The transverse-field Ising model on a 16-site fragment of the face-centred cubic lattice, at Γ = 3

With Pauli matrices on 16 sites, H = C − Γ Σ Xᵢ and C = Σ J ZᵢZⱼ over 29 bonds:
J = 2 on 1–5, 6–7, 10–11, 12–16
J = 1 on 1–6, 2–6, 2–7, 3–6, 4–9, 7–10, 8–13, 10–15, 11–14, 11–15, 11–16
J = −1 on 1–3, 2–4, 3–5, 4–6, 6–9, 7–8, 7–9, 8–10, 8–11, 9–10, 11–13, 12–14, 13–15, 14–16
Bound the lowest energy E₀.

Bounds are rounded outwards (lower ones down, upper ones up), and the values g(b) are rounded down before they are summed. Errors come from the printed bounds.

C is least, −19, in 2 configurations, such as {2,4,5,6,11,12,13,15} down, which frustrates 2–6, 3–5, 6–9, 7–10, 8–11, 11–15, 12–14. So −19 − 16×3 = −67 ≤ E₀ ≤ −48, the energy with every X = 1. Give each site half of its bonds' energy, of size at most ½Σ|J|. Xᵢ anticommutes with that, so E₀ ≥ −8×√(3² + 1.5²) − 4×√(3² + 2²) − 2×√(3² + 3²) − 2×√(3² + 3.5²) ≥ −58.960. That ignores frustration. Sharing out only 0.95C, and bounding the rest by C's minimum, E₀ ≥ −0.05×19 − 8×√(3² + 1.425²) − 4×√(3² + 1.9²) − 2×√(3² + 2.85²) − 2×√(3² + 3.325²) ≥ −58.957.

No off-diagonal element is positive, so E₀ ≥ min Hψ/ψ over configurations, for any ψ > 0 (Barta). Take ψ = r^(C/2) with r = 0.8703. If flipping site i raises C by 2bᵢ, then Hψ/ψ = Σ g(bᵢ) with g(b) = −b/2 − 3×0.8703ᵇ, which is at least −4.635 at b = 7, −4.304 at 6, −3.998 at 5, −3.722 at 4, −3.478 at 3, −3.273 at 2, −3.111 at 1, −3 at 0, −2.948 at −1, −2.961 at −2, −3.052 at −3, −3.23 at −4, −3.509 at −5, −3.905 at −6, −4.434 at −7. The worst configuration at 8 of the 25 values of C:
C | configurations | down spins of the worst | Hψ/ψ
−19 | 2 | {2,4,5,6,11,12,13,15} | 4g(4) + 4g(3) + 2g(2) + 6g(1) ≥ −54.012
−17 | 38 | {1,3,7,8,11,12,13,15} | 2g(5) + 4g(4) + 8g(1) + 2g(0) ≥ −53.772
−15 | 250 | {1,3,7,8,9,11,12,13} | g(7) + g(6) + 2g(4) + 2g(3) + 5g(1) + 3g(0) + 2g(−1) ≥ −53.79
−3 | 7780 | {2,3,5,6,7,11,12,13,15} | g(6) + g(4) + 3g(3) + g(2) + 3g(1) + g(0) + g(−1) + g(−2) + 2g(−3) + g(−4) + g(−5) ≥ −52.818
5 | 5508 | {4,5,8,9,11,12} | g(5) + g(4) + g(2) + 5g(1) + g(0) + g(−1) + g(−2) + 2g(−3) + g(−4) + g(−6) + g(−7) ≥ −53.13
13 | 1106 | {1,8,9,12,13} | 2g(3) + 2g(2) + g(1) + 3g(−1) + g(−2) + 3g(−3) + g(−4) + 2g(−6) + g(−7) ≥ −53.048
21 | 94 | {4,5,8,9,12,13} | 2g(2) + 2g(1) + 2g(−1) + 4g(−3) + 2g(−4) + 2g(−6) + 2g(−7) ≥ −54.01
29 | 8 | {3,4,8,9,13,14} | 2g(−1) + 6g(−3) + 4g(−4) + 2g(−5) + 2g(−6) ≥ −51.956
The other 17 values of C give at least −53.698, so Barta's bound is E₀ ≥ −54.012.

The eigenvector certifies −50.96056 ≤ E₀ ≤ −50.96055. It has mean X ≈ 0.94, and weight ≈ 0.00057 on the 2 minima of C. Optimized Barta and Rayleigh bounds, with sizes counted after symmetry, and errors from that upper end relative to the 2.96055 that it gains below −48:
  log ψ ∝ C (1 parameter, 0.1 s): −54.003 (103%) and −50.905 (1.9%)
  a weight per bond (15 parameters, 0.4 s): −52.678 (58%) and −50.922 (1.3%)
  + ZᵢZⱼ at distance 2 (32 parameters, 5 s): −51.390 (15%) and −50.9585 (0.069%)
  + all ZᵢZⱼ (64 parameters, 7 s): −51.232 (9.2%) and −50.9599 (0.022%)
  + any function of each bᵢ (78 parameters, 21 s): −51.052 (3.1%) and −50.9604 (<0.01%)
Minimizing ⟨H⟩ subject only to ⟨O†O⟩ ≥ 0 needs no enumeration. It gives −51.091 (4.4%; 200 moments) with O spanned by 1 and single Paulis and −51.091 (4.4%; 561 moments, 0.2 s) with bond ZZ too.

The two simple lower bounds at other fields, each retuned, with wC shared out among the sites and the rest bounded by C's minimum:
Γ | w | anticommutation ≥ | r | Barta ≥ | E₀ ≤
0.25 | 0.1 | −22.36 | 0.593 | −20.40 | −19.29
1 | 0.3 | −32.33 | 0.7462 | −27.50 | −23.61
10 | 1 | −163.76 | 0.9534 | −162.18 | −160.97